A waveguide of width 3 with three bulges

x | 0 | 1 | 4 | 5 | 7 | 10 | 12 | 16 | 22 | 23 | 25 | 28 | 34
ceiling | 3 | 3 | 5 | 2 | 2 | −1 | 0 | 1 | 0 | −2 | −3 | −6 | −6
floor | 0 | −2 | −1 | −2 | −4 | −5 | −5 | −5 | −6 | −5 | −6 | −7 | −9

Two hard walls run straight between these heights, and level beyond them. Bound the eigenvalues λₙ of −∇² below the continuum.

Bounds are rounded outwards (lower ones down, upper ones up), and all levels with the potential V are rounded down. Gaps and percentages come from the printed numbers.

The continuum's edge is π²/9 = 1.096623. A cross-section of width w costs at least V = π²/w², so the lowest level of −f″ + Vf is a lower bound. Trial states f(x) times the local transverse ground state instead see W = V + (π²(a² + ab + b²)/3 + (a − b)²/4)/w², where a and b are the floor's and ceiling's slopes. So every level of −f″ + Wf is an upper bound (Born–Huang).

x | w | a, b | Ww²
0 to 1 | 3 to 5 | −2, 0 | 7π²/3 + 1 = 24.03
1 to 4 | 5 to 6 | 1/3, 2/3 | 34π²/27 + 1/36 = 12.46
4 to 5 | 6 to 4 | −1, −3 | 16π²/3 + 1 = 53.64
5 to 7 | 4 to 6 | −1, 0 | 4π²/3 + 1/4 = 13.41
7 to 10 | 6 to 4 | −1/3, −1 | 40π²/27 + 1/9 = 14.73
10 to 12 | 4 to 5 | 0, 1/2 | 13π²/12 + 1/16 = 10.75
12 to 16 | 5 to 6 | 0, 1/4 | 49π²/48 + 1/64 = 10.09
16 to 22 | 6 | −1/6, −1/6 | 37π²/36 = 10.14
22 to 23 | 6 to 3 | 1, −2 | 2π² + 9/4 = 21.99
23 to 25 | 3 | −1/2, −1/2 | 5π²/4 = 12.34
25 to 28 | 3 to 1 | −1/3, −1 | 40π²/27 + 1/9 = 14.73
28 to 34 | 1 to 3 | −1/3, 0 | 28π²/27 + 1/36 = 10.26

At the energy edge − κ², the solution that decays on the left starts with f′/f = κ. By Sturm, a level lies lower exactly if f has a node or ends with f′/f < −κ. In unit steps, integrate with each step's least V at κ = 0.88, and with its largest W at κ = 0.85. The integration carries unrounded values.

to x | w there | least V | f′/f | largest W | f′/f
1 | 5 | 0.395 | 0.511 | 2.670 | 1.475
2 | 16/3 | 0.347 | 0.356 | 0.498 | 0.660
3 | 17/3 | 0.307 | 0.251 | 0.438 | 0.439
4 | 6 | 0.274 | 0.161 | 0.388 | 0.315
5 | 4 | 0.274 | 0.096 | 3.352 | 1.652
6 | 5 | 0.395 | 0.153 | 0.838 | 0.844
7 | 6 | 0.274 | 0.090 | 0.536 | 0.554
8 | 16/3 | 0.274 | 0.038 | 0.518 | 0.452
9 | 14/3 | 0.347 | 0.060 | 0.677 | 0.515
10 | 4 | 0.453 | 0.175 | 0.921 | 0.682
11 | 9/2 | 0.487 | 0.285 | 0.672 | 0.588
12 | 5 | 0.395 | 0.278 | 0.531 | 0.473
13 | 21/4 | 0.358 | 0.246 | 0.404 | 0.342
14 | 11/2 | 0.326 | 0.201 | 0.366 | 0.249
15 | 23/4 | 0.299 | 0.147 | 0.334 | 0.166
16 | 6 | 0.274 | 0.085 | 0.305 | 0.081
17 | 6 | 0.274 | 0.034 | 0.282 | −0.013
18 | 6 | 0.274 | −0.015 | 0.282 | −0.110
19 | 6 | 0.274 | −0.064 | 0.282 | −0.231
20 | 6 | 0.274 | −0.121 | 0.282 | −0.428
21 | 6 | 0.274 | −0.194 | 0.282 | −0.939
22 | 6 | 0.274 | −0.303 | 0.282 | −33.1
23 | 3 | 0.274 | −0.508 | 2.443 | node
24 | 3 | 1.097 | 0.193 | 1.371 | –
25 | 3 | 1.097 | 0.705 | 1.371 | –
26 | 7/3 | 1.097 | 0.847 | 2.706 | –
27 | 5/3 | 1.813 | 1.183 | 5.304 | –
28 | 1 | 3.553 | 1.777 | 14.733 | –
29 | 4/3 | 5.552 | 2.281 | 10.263 | –
30 | 5/3 | 3.553 | 1.809 | 5.773 | –
31 | 2 | 2.467 | 1.481 | 3.695 | –
32 | 7/3 | 1.813 | 1.242 | 2.566 | –
33 | 8/3 | 1.388 | 1.057 | 1.885 | –
34 | 3 | 1.097 | 0.908 | 1.443 | –

The first ends above −0.88 with no node, so no level is below 0.3222. The second has a node, so λ₁ ≤ 0.3742. These and finer steps give these levels, where with V only the first is a bound:

step | levels with V | with W
1 | 0.3271, 0.3701, 0.4665, 0.5629, 0.7030, 0.8733, 1.0349 | 0.3639, 0.5596, 0.7680, 0.8946, 0.9654
1/4 | 0.3343, 0.4121, 0.4882, 0.5928, 0.7324, 0.9225, 1.0741 | 0.3546, 0.5326, 0.7043, 0.8132, 0.8679
1/32 | 0.3365, 0.4262, 0.4956, 0.6035, 0.7429, 0.9394, 1.08770 | 0.3523, 0.5256, 0.6863, 0.7916, 0.8505

Cutting off a lead 1.5 widths down with a Robin wall of coefficient κ leaves a tail that costs at least its threshold minus κ². So λₙ is at least the smaller of that and the cut region's n-th level, which finite elements bound by Lehmann–Goerisch. The same functions, with tails that decay at the rate κ, give upper bounds. Binding is the edge minus the upper bound.

n | κ | lower | upper | binding/edge | gap/binding
1 | 0.8647 | 0.348661 | 0.348663 | 68.2% | 0.00027%
2 | 0.7635 | 0.513467 | 0.513470 | 53.2% | 0.00051%
3 | 0.6981 | 0.608998 | 0.609092 | 44.5% | 0.019%
4 | 0.6431 | 0.682844 | 0.682863 | 37.7% | 0.0046%
5 | 0.5476 | 0.796615 | 0.796619 | 27.4% | 0.0013%
6 | 0.3247 | 0.991110 | 0.991136 | 9.62% | 0.025%

Neumann cuts at x = 0 and 34 leave level 7 at or above 1.163, so exactly six levels lie below the edge. Of the binding energies of the first six, in steps of 1/32, V gives 102%, 115%, 123%, 119%, 118% and 149%, and W gives 100%, 98%, 84%, 74%, 82% and nothing. The stepped V also has one spurious level.